Bose–Hubbard model on the hyperkagome lattice at fixed chemical potential: moment bootstrap

Each site of the infinite hyperkagome lattice (corner-sharing triangles in three dimensions) holds any number of bosons, n = b†b. A site has 4 neighbours.
H = −Σ_⟨ij⟩ (b_i†b_j + h.c.) + 4 Σ n_i(n_i − 1).
Bound e, the lowest energy per site over all particle numbers.

Bounds and proved ranges are rounded outwards (lower ends down, upper ends up). Gaps come from the rounded bounds.

For a first lower bound, dropping (b_i − b_j)†(b_i − b_j) ≥ 0 from every bond leaves 4n(n − 1) − 4n on each site. For n = 0, 1, 2, … this convex function starts 0, −4, 0, 12, so e ≥ −4.

Trial states give the upper bounds −1.689 from a mean-field product with ⟨n⟩ = 0.78 and |⟨b⟩| = 0.80; −1.734 from a product of clusters of 3 sites.

The bootstrap works with the moments of a large periodic lattice's ground state, which stays a ground state when averaged over the space group, complex conjugation and the global phase. Let 1 be a neighbour of site 0, and average over the choices. Then
e = 4⟨b†²b²⟩ − 4⟨b₀†b₁⟩.
Minimizing this under constraints that the ground state obeys gives a lower bound. For any operators O, the matrix ⟨O†O′⟩ is positive (positivity), and ⟨[H, O]⟩ = 0 (stationarity). As no O can lower the energy, the matrix G(O, O′) = ½⟨O†[H, O′] + O′†[H, O]⟩ is positive too (stability). For example,
G(b, b) = −8⟨b†²b²⟩ + 4⟨b₀†b₁⟩
G(b†, b†) = 16⟨n⟩ + 8⟨b†²b²⟩ − 4⟨b₀†b₁⟩
G(n, n) = 4⟨b₀†b₁⟩
G(b², b²) = −8⟨b†²b²⟩ − 16⟨b†³b³⟩ + 8⟨b₀†²b₀b₁⟩
G(b†b², b†b²) = −8⟨b†²b²⟩ − 24⟨b†³b³⟩ − 8⟨b†⁴b⁴⟩ + 8⟨b₀†²b₀b₁⟩ + 4⟨b₀†³b₀²b₁⟩
G(b†², b†²) = 16 + 128⟨n⟩ + 104⟨b†²b²⟩ + 16⟨b†³b³⟩ − 16⟨b₀†b₁⟩ − 8⟨b₀†²b₀b₁⟩
G(b, b†b²) = −8⟨b†²b²⟩ − 8⟨b†³b³⟩ + 4⟨b₀†²b₀b₁⟩

The first rung is positivity for the operators 1, b₀², b₀³, and b, b† and n on site 0 and its 4 neighbours. Later rungs add stationarity and stability, which grow with the moments in use, and these groups of operators with their adjoints (not counting any that the first rung has):
hops (8 operators): b_i†b_j, n_j on bonds at site 0
far (48 operators): b within three steps
two-step (28 operators): b_i†b_k for two-step paths that contain site 0, other than the hops
cubics (42 operators): b_i, n_i b_i, n_i b_j, b_i†b_j² on the hops' bonds
pairs (17 operators): b_i², b_i b_j there
quartics (25 operators): b_i†²b_i², b_i†²b_i b_j, n_i n_j there
integers: ⟨O†(n₀ − m)(n₀ − m − 1)O′⟩ is positive, for m = 0…3 and O of degree 2 or less
Each dual certificate is checked in interval arithmetic. Its residual is controlled by a priori bounds ⟨b†ᵏbᵏ⟩ ≤ 1.5, 0.75, 0.65, 0.60, … for k = 1, 2, …, which follow from G(bᵏ, bᵏ) ≥ 0.

Each row keeps the earlier constraints. Where there was a choice, the first column shows the gap that each candidate would leave, and the best was taken. Gaps to −1.734 are relative to the size of the best trial state's hopping energy, which is 2.57.
gap if added | added | moments | largest matrix | e ≥ | gap | seconds (other candidates excluded)
– | first rung | 9 | 6 | −4.001 | 88% | 0.03
– | stationarity and stability | 15 | 6 | −4.001 | 88% | 0.03
hops 21%, far 88%, two-step 34%, cubics 15%, pairs 88%, quartics 85%, integers 88% | cubics | 66 | 26 | −2.125 | 15% | 0.06
hops 13%, far 13%, two-step 13%, pairs 14%, quartics 13%, integers 12% | integers | 105 | 26 | −2.051 | 12% | 0.1
hops 11%, far 9.6%, two-step 10%, pairs 12%, quartics 12% | far | 306 | 50 | −1.982 | 9.6% | 0.5
hops 9.4%, two-step 8.9%, pairs 9.2%, quartics 8.9% | quartics | 342 | 50 | −1.962 | 8.9% | 0.6
hops 7.3%, two-step 7.2%, pairs 8.5% | two-step | 1032 | 59 | −1.918 | 7.2% | 4
hops 5.8%, pairs 7.1% | hops | 1035 | 67 | −1.882 | 5.8% | 5
– | pairs | 1035 | 67 | −1.882 | 5.8% | 5
The last rung has 125 stationarity equations. Its gap is 12% without stability, 8.9%* without quartics, 7.7% without cubics, 7.2% without two-step, 7.1% without hops, 6.9% without far, 5.9% without stationarity and still 5.8% without integers or without pairs. An asterisk means that the solver stalled short of the optimum, and the entry is the best that was certified with those constraints or some of them.

Some optimal moments of the first and last rungs follow. They are uncertified, and quantities at an optimum use their unrounded values. Extremizing a moment on the last rung, with the energy held below the best trial state's, proves a range for it. A dash marks a first-rung moment that isn't in e, or a range that wasn't calculated.
moment | first rung | last rung | proved range
⟨n⟩ | 1.00 | 0.81 | 0.69 to 0.92
⟨b†²b²⟩ | 0.00 | 0.20 | 0.12 to 0.26
⟨b₀†b₁⟩ | 1.00 | 0.67 | 0.55 to 0.72
⟨n₀n₁⟩ | – | 0.595 | –
⟨b†³b³⟩ | – | 0.020 | –
At the last optimum, G(b, b†b²)² ≤ G(b, b) G(b†b², b†b²) reads 0.504² ≤ 1.08 × 0.620. The density is strictly between 0 and 1, which excludes a Mott insulator of integer filling. In all, −1.882 ≤ e ≤ −1.734. Fitted to the last rung's moments, the operator A ≈ b₀ + 1.18n₀b₀ − 0.34 Σ_j b_j + 0.015n₀ Σ_j b_j − 0.11 Σ_j n_j b_j has ⟨A†A⟩ = 0.0015 before rounding, against 0.81 for its first term alone, so its square is a nearly tight constraint.

With stationarity, stability, cubics, integers and far added, at other chemical potentials:
coefficient of Σ n | e ≥ | trial state's e | ⟨n⟩
2 | −0.62 | −0.48 | 0.34 to 0.63
−2 | −3.98 | −3.57 | 0.92 to 1.27
−4 | −6.52 | −5.94 | 1.14 to 1.54